Testing the largest local energy for a quadratic-plus-quartic potential in two dimensions

(a) A particle in two dimensions has H = −∇² + V with V = r⁴/4 + 9r² (ħ²/2m = 1). E₀ is its lowest energy. The ground state has no node, so work among radial states. Here ∇²ψ = ψ″ + ψ′/r, with weight r. Let φ > 0 have −φ′/φ = W, where W = 3r² + r/2. Prove or refute the claim E₀ ≤ sup Hφ/φ.
(b) As in (a), with V = r⁴/2 + 9r².
(c) As in (a), with V = 9r⁴ + 9r² and W = 3r² + r.

Bounds are rounded outwards (lower ones down, upper ones up). Gaps and percentages come from the rounded numbers as printed.

(a) The local energy is U = Hφ/φ = V + div W − W², where div W = W′ + W/r. Here
  div W = 9r + 1 and W² = 9r⁴ + 3r³ + r²/4
  U = −35r⁴/4 − 3r³ + 35r²/4 + 9r + 1
  87/10 − U = 35r⁴/4 + 3r³ − 35r²/4 − 9r + 77/10 = (r − 4/5)²(35r²/4 + 17r + 707/100) + (289/50)(r − 63/85)² ≥ 0
so sup U ≤ 87/10 = 8.7. As φ = e^(−r³ − r²/4) decays, its energy is an average of U, and the claim is true.

The other half of Barta's inequality, E₀ ≥ inf U, holds for any other W too, and needs no decay. With W = br² + ar, U = (1/4 − b²)r⁴ − 2abr³ + (9 − a²)r² + 3br + 2a, and inf U is largest near a = 3.02 and b = 0.0289. For W = 3r²/100 + 151r/50,
  div W = 9r/100 + 151/25 and W² = 9r⁴/10000 + 453r³/2500 + 22801r²/2500
  U = 2491r⁴/10000 − 453r³/2500 − 301r²/2500 + 9r/100 + 151/25
  U − 151/25 = r(r − 2/3)²(2491r/10000 + 167/2175) + (1344/18125)r(r − 125/144)² ≥ 0
so E₀ ≥ 151/25 = 6.04.

Upper bound. The state ψ = e^(−ar²/2) has ⟨rⁿ⁺²⟩/⟨rⁿ⟩ = (n + 2)/(2a), and kinetic energy a. So ⟨H⟩ = a + 1/(2a²) + 9/a, which has a minimum near a = 3.05, and a = 3 gives E₀ ≤ 3 + 1/18 + 3 = 109/18 < 6.0556.

So 6.0400 ≤ E₀ ≤ 6.0556, a gap of 0.26% of the zero-point energy. Numerically (uncertified) E₀ ≈ 6.05445. On the same scale the lower bound misses it by 0.24%, and the upper bounds 8.7000 and 6.0556 by 44% and 0.019%.

(b) Here
  div W = 9r + 1 and W² = 9r⁴ + 3r³ + r²/4
  U = −17r⁴/2 − 3r³ + 35r²/4 + 9r + 1
  53/6 − U = 17r⁴/2 + 3r³ − 35r²/4 − 9r + 47/6 = (17/2)(r² + 3r/17 − 3/4)² + (127/34)(r − 459/508)² + 1/381 ≥ 0
so sup U ≤ 53/6 < 8.8334. As φ = e^(−r³ − r²/4) decays, its energy is an average of U, and the claim is true.

With W = br² + ar, U = (1/2 − b²)r⁴ − 2abr³ + (9 − a²)r² + 3br + 2a, and inf U is largest near a = 3.04 and b = 0.0566. For W = 3r²/50 + 76r/25,
  div W = 9r/50 + 152/25 and W² = 9r⁴/2500 + 228r³/625 + 5776r²/625
  U = 1241r⁴/2500 − 228r³/625 − 151r²/625 + 9r/50 + 152/25
  U − 152/25 = r(r − 2/3)²(1241r/2500 + 151/9825) + (23064/81875)r(r − 875/1116)² ≥ 0
so E₀ ≥ 152/25 = 6.08.

Upper bound. The state ψ = e^(−ar²/2) has ⟨rⁿ⁺²⟩/⟨rⁿ⟩ = (n + 2)/(2a), and kinetic energy a. So ⟨H⟩ = a + 1/a² + 9/a, which has a minimum near a = 3.11, and a = 3 gives E₀ ≤ 3 + 1/9 + 3 = 55/9 < 6.1112.

So 6.0800 ≤ E₀ ≤ 6.1112, a gap of 0.51% of the zero-point energy. Numerically (uncertified) E₀ ≈ 6.10686. On the same scale the lower bound misses it by 0.44%, and the upper bounds 8.8334 and 6.1112 by 45% and 0.071%.

(c) Here
  div W = 9r + 2 and W² = 9r⁴ + 6r³ + r²
  U = −6r³ + 8r² + 9r + 2
  113/8 − U = 6r³ − 8r² − 9r + 97/8 = 6r(r − 4/3)² + 8(r − 59/48)² + 11/288 ≥ 0
so sup U ≤ 113/8 = 14.125. As φ = e^(−r³ − r²/2) decays, its energy is an average of U, and the claim is true.

With W = br² + ar, U = (9 − b²)r⁴ − 2abr³ + (9 − a²)r² + 3br + 2a, and inf U is largest near a = 3.55 and b = 0.697. For W = 7r²/12 + 43r/12,
  div W = 7r/4 + 43/6 and W² = 49r⁴/144 + 301r³/72 + 1849r²/144
  U = 1247r⁴/144 − 301r³/72 − 553r²/144 + 7r/4 + 43/6
  U − 176/25 = r(r − 3/5)²(1247r/144 + 559/90) + (223/450)(r − 1/2)² + 43r/4500 + 1/360 ≥ 0
so E₀ ≥ 176/25 = 7.04.

Upper bound. The state ψ = e^(−ar²/2) has ⟨rⁿ⁺²⟩/⟨rⁿ⟩ = (n + 2)/(2a), and kinetic energy a. So ⟨H⟩ = a + 18/a² + 9/a, which has a minimum near a = 4.19, and a = 4 gives E₀ ≤ 4 + 9/8 + 9/4 = 59/8 = 7.375.

So 7.040 ≤ E₀ ≤ 7.375, a gap of 4.6% of the zero-point energy. Numerically (uncertified) E₀ ≈ 7.3377. On the same scale the lower bound misses it by 4.1%, and the upper bounds 14.125 and 7.375 by 92% and 0.51%.